The scattering length of the potential e^(−r) + 10e^(−8r) in the s wave, bounded by its Born series

In the continuum in three dimensions, H = −∇² + g v(r) (ħ = 1, mass ½), with v(r) = e^(−r) + 10e^(−8r). At zero energy and ℓ = 0 the radial function R approaches 1 − a/r. How tightly do N Born terms confine a at g = −1.25 and g = 4, and what changes with v multiplied by e^(−r)?

Bounds are rounded outwards (lower ones down, upper ones up), as is the limit on the eigenvalues x, but coefficients in formulas go to the nearest. Percentages, except shares of μ, come from the printed numbers.

Expand r R = Σ(−g)ⁿfₙ from the free solution f₀ = r. Later orders are bounded and solve −fₙ₊₁″ = v fₙ with fₙ₊₁(0) = 0. Then a = m₀g − m₁g² + m₂g³ − …, with mₙ = fₙ₊₁(∞).

v f₀ = r e^(−r) + 10r e^(−8r)
f₁ = 261/128 − (2 + r)e^(−r) − (5/128 + 5r/32)e^(−8r)
m₀ = 261/128 ≈ 2.039063
v f₁ = 261e^(−r)/128 − (2 + r)e^(−2r) + 1305e^(−8r)/64 − (2565/128 + 325r/32)e^(−9r) − (25/64 + 25r/16)e^(−16r)
f₂ = 31773685/23887872 − 261e^(−r)/128 + (3/4 + r/4)e^(−2r) − 1305e^(−8r)/4096 + (25685/93312 + 325r/2592)e^(−9r) + (75/32768 + 25r/4096)e^(−16r)
m₁ = 31773685/23887872 ≈ 1.330118
m₂ ≈ 0.9550174, m₃ ≈ 0.6964473, m₄ ≈ 0.5094899, m₅ ≈ 0.3729783, m₆ ≈ 0.2730862

These are moments of a positive measure μ on the eigenvalues x of the Birman–Schwinger kernel K = √v (−∇²)⁻¹ √v, and a = ∫ g dμ/(1 + gx). Here Tr K = 37/32 = 1.15625 and Tr K² = 95209/165888 ≈ 0.57394, which exceeds each x², so 0 < x < 1/1.31. For g > −1.31, Jensen's inequality for dμ shows that (261g/128)/(1 + 0.652318g) is below a for repulsion and above it for attraction. For x dμ it gives a ≤ 261g/128 − 1.33012g²/(1 + 0.717995g). For (1 − 1.31x)dμ, whose mean is (m₁ − 1.31m₂)/(m₀ − 1.31m₁) ≈ 0.266497, it gives a ≥ 0.455697g/(1 + 0.266497g) + 1.58337g/(1 + 100g/131). With m₀m₂ − m₁² ≈ 0.17813, m₀m₃ − m₁m₂ ≈ 0.14981 and m₁m₃ − m₂² ≈ 0.014299, the two-point Gauss rule sharpens the first formula to (261g/128 + 0.384843g²)/(1 + 0.841054g + 0.0802738g²). Decimals are shown rounded, while these formulas, the Born sums and the bounds use unrounded ones. The tables use such rules for N moments, fixing nodes at the ends of the range as needed (Radau, Lobatto), and gaps are relative to a as found by direct integration.

At g = −1.25 the sector has no bound state, since 1.25 < 1.31:
N | Born sum | lower | upper | gap
1 | −2.549 | −55.7 | −2.5 | 200%
2 | −4.627 | −48.0 | −13.8 | 129%
3 | −6.492 | −44.1 | −22.8 | 80%
4 | −8.193 | −40.1 | −26.27 | 52%
5 | −9.748 | −30.2 | −26.517 | 14%
6 | −11.17 | −26.90 | −26.53699 | 1.4%
7 | −12.47 | −26.551 | −26.537618 | 0.050%
Direct integration (uncertified) gives −26.537644, so the four-term sum misses by 69% and the Gauss rule by 1.0%.

At g = 4 the series diverges, its radius being below m₀/m₁ ≈ 1.533:
N | Born sum | lower | upper | gap
1 | 8.156 | 2.01 | 8.16 | 242%
2 | −13.13 | 2.25 | 2.91 | 26%
3 | 48.00 | 2.444 | 2.66 | 8.5%
4 | −130.3 | 2.5340 | 2.605 | 2.8%
5 | 391.4 | 2.5373 | 2.5458 | 0.33%
6 | −1136 | 2.54381 | 2.5452 | 0.055%
7 | 3338 | 2.543852 | 2.543958 | 0.0042%
Direct integration (uncertified) gives 2.543944, so the upper bound has 86% of the slack at N = 4.

With v multiplied by e^(−r):
v f₀ = r e^(−2r) + 10r e^(−9r)
f₁ = 809/2916 − (1/4 + r/4)e^(−2r) − (20/729 + 10r/81)e^(−9r)
m₀ = 809/2916 ≈ 0.2774348
m₁ ≈ 0.05407232, m₂ ≈ 0.01197825, m₃ ≈ 0.002722622
Now Tr K = 121/324 ≈ 0.37346 and Tr K² = 1454041/25404192 ≈ 0.057236, so 0 < x < 1/4.1. For g > −4.1, 0.0877709g/(1 + 0.0890138g) + 0.189664g/(1 + 10g/41) ≤ a ≤ 809g/2916 − 0.0540723g²/(1 + 0.221523g). At g = −1.25 that is −0.46452 ≤ a ≤ −0.46363, around the integrated −0.4639867, a gap of 0.19% instead of 80%. The Gauss rule (809g/2916 + 0.0207160g²)/(1 + 0.269571g + 0.00936459g²) gives a ≤ −0.4639801. Numerically, the largest x is 1/4.363 instead of 1/1.366, and its share of μ 81% instead of 87%.